Energy bounds for the spin-½ Heisenberg–XX chain with nickel-mean bonds

An infinite chain has spins Sₙ of length ½ (ħ = 1). A bond of type A adds Sₙ·Sₙ₊₁ to H, and one of type B adds 0.75 (SˣₙSˣₙ₊₁ + SʸₙSʸₙ₊₁). The letters are those of the infinite word that A → ABBB, B → A generates. Bound the ground-state energy per site, e.

Bounds are rounded outwards (lower ones down, upper ones up). Gaps come from the printed bounds.

The word begins ABBBAAAABBBABBBABBBABBBA. The letter counts transform by [[1, 1], [3, 0]], with leading eigenvalue (1 + √13)/2, so A and B have frequencies (−1 + √13)/6 and (7 − √13)/6. Counting longer words in the substituted ones gives theirs likewise. Share each term equally among the windows of three spins that hold it. H is the sum of the windows' operators, so e is at least the mean of their lowest levels.

bonds | frequency | operator | lowest level
AA | (−5 + 2√13)/9 | 0.5 S₁·S₂ + 0.5 S₂·S₃ | −0.5
AB | (7 − √13)/18 | 0.5 S₁·S₂ + 0.375 (Sˣ₂Sˣ₃ + Sʸ₂Sʸ₃) | −0.4100
BA | (7 − √13)/18 | 0.375 (Sˣ₁Sˣ₂ + Sʸ₁Sʸ₂) + 0.5 S₂·S₃ | −0.4100
BB | (7 − √13)/9 | 0.375 (Sˣ₁Sˣ₂ + Sʸ₁Sʸ₂) + 0.375 (Sˣ₂Sˣ₃ + Sʸ₂Sʸ₃) | −3√2/16 ≈ −0.2652

So e ≥ −0.3775.

On four spins equal shares give −0.3954. Shares may depend on the word, if they still add up along the chain. These optimized and rounded ones do better:

bonds | frequency | operator | lowest level
AAA | (−10 + 4√13)/27 | 0.25 S₁·S₂ + 0.5 S₂·S₃ + 0.25 S₃·S₄ | −0.5
AAB | (−5 + 2√13)/27 | 0.25 S₁·S₂ + 0.75 S₂·S₃ + 0.5 (Sˣ₃Sˣ₄ + Sʸ₃Sʸ₄) | −0.6788
ABB | (7 − √13)/18 | 0.1 (Sˣ₂Sˣ₃ + Sʸ₂Sʸ₃) + 0.15 (Sˣ₃Sˣ₄ + Sʸ₃Sʸ₄) | −√13/40 ≈ −0.0901
BAA | (−5 + 2√13)/27 | 0.5 (Sˣ₁Sˣ₂ + Sʸ₁Sʸ₂) + 0.75 S₂·S₃ + 0.25 S₃·S₄ | −0.6788
BAB | (31 − 7√13)/54 | 0.5 (Sˣ₁Sˣ₂ + Sʸ₁Sʸ₂) + S₂·S₃ + 0.5 (Sˣ₃Sˣ₄ + Sʸ₃Sʸ₄) | −0.8735
BBA | (7 − √13)/18 | 0.15 (Sˣ₁Sˣ₂ + Sʸ₁Sʸ₂) + 0.1 (Sˣ₂Sˣ₃ + Sʸ₂Sʸ₃) | −√13/40 ≈ −0.0901
BBB | (7 − √13)/18 | 0.15 (Sˣ₁Sˣ₂ + Sʸ₁Sʸ₂) + 0.45 (Sˣ₂Sˣ₃ + Sʸ₂Sʸ₃) + 0.15 (Sˣ₃Sˣ₄ + Sʸ₃Sʸ₄) | −3√13/40 ≈ −0.2704

So e ≥ −0.3713.

On five spins equal shares give −0.3633. These optimized and rounded ones do better:

bonds | frequency | operator | lowest level
AAAA | (−5 + 2√13)/27 | 0.15 S₁·S₂ + 0.35 S₂·S₃ + 0.35 S₃·S₄ + 0.15 S₄·S₅ | −0.4676
AAAB | (−5 + 2√13)/27 | 0.15 S₁·S₂ + 0.3 S₂·S₃ + 0.4 S₃·S₄ + 0.25 (Sˣ₄Sˣ₅ + Sʸ₄Sʸ₅) | −0.4822
AABB | (−5 + 2√13)/27 | 0.2 S₁·S₂ + 0.45 S₂·S₃ + 0.45 (Sˣ₃Sˣ₄ + Sʸ₃Sʸ₄) + 0.3 (Sˣ₄Sˣ₅ + Sʸ₄Sʸ₅) | −0.5604
ABBB | (7 − √13)/18 | 0.05 (Sˣ₂Sˣ₃ + Sʸ₂Sʸ₃) + 0.1 (Sˣ₃Sˣ₄ + Sʸ₃Sʸ₄) | −√5/40 ≈ −0.0559
BAAA | (−5 + 2√13)/27 | 0.25 (Sˣ₁Sˣ₂ + Sʸ₁Sʸ₂) + 0.4 S₂·S₃ + 0.3 S₃·S₄ + 0.15 S₄·S₅ | −0.4822
BABB | (31 − 7√13)/54 | 0.3 (Sˣ₁Sˣ₂ + Sʸ₁Sʸ₂) + 0.5 S₂·S₃ + 0.4 (Sˣ₃Sˣ₄ + Sʸ₃Sʸ₄) + 0.3 (Sˣ₄Sˣ₅ + Sʸ₄Sʸ₅) | −0.5866
BBAA | (−5 + 2√13)/27 | 0.3 (Sˣ₁Sˣ₂ + Sʸ₁Sʸ₂) + 0.45 (Sˣ₂Sˣ₃ + Sʸ₂Sʸ₃) + 0.45 S₃·S₄ + 0.2 S₄·S₅ | −0.5604
BBAB | (31 − 7√13)/54 | 0.3 (Sˣ₁Sˣ₂ + Sʸ₁Sʸ₂) + 0.4 (Sˣ₂Sˣ₃ + Sʸ₂Sʸ₃) + 0.5 S₃·S₄ + 0.3 (Sˣ₄Sˣ₅ + Sʸ₄Sʸ₅) | −0.5866
BBBA | (7 − √13)/18 | 0.05 (Sˣ₂Sˣ₃ + Sʸ₂Sʸ₃) + 0.05 (Sˣ₃Sˣ₄ + Sʸ₃Sʸ₄) | −√2/40 ≈ −0.0354

So e ≥ −0.3515.

From above, cut the chain into blocks in symmetrized ground states, so that cut bonds average to zero. For example, open blocks have ground energies −0.750 for A, −0.375 for B, −1.616 for AAA, −1.288 for AAB, −1.176 for ABB, −1.019 for BAB and −0.839 for BBB. Optimized cuts give e ≤ −0.285 for blocks of up to 2 spins, −0.308 for 4, −0.320 for 6, −0.324 for 8, −0.326 for 10, −0.328 for 12 and −0.330 for 14. With up to six, the main blocks are BBABB (43% of the spins), BAAAA (18%) and AAAAB (18%). After 8 substitutions A and B become blocks of 1159 and 508 spins that tile the chain with the frequencies of A and B. On them, matrix-product states of bond dimension 16 have energies of at most −390.30 and −170.16, so the mean energy over the mean length gives e ≤ −0.336.

In the optimized lower bounds below, each window may pass to the next any operator on their common spins, which can beat the shares printed above. A gap is the distance to −0.336, as a fraction of |e| ≈ 0.336.

spins | words | equal shares | gap | optimized | gap | time
3 | 4 | −0.3775 | 12% | −0.3775 | 12% | 0.1 s
4 | 7 | −0.3954 | 18% | −0.371 | 10% | 0.5 s
5 | 9 | −0.3633 | 8.1% | −0.351 | 4.5% | 1 s
6 | 10 | −0.370 | 10% | −0.348 | 3.6% | 3 s

Hence −0.348 ≤ e ≤ −0.336. The lower bound comes from the optimized windows of six spins in this table, by a separate certificate that is not printed.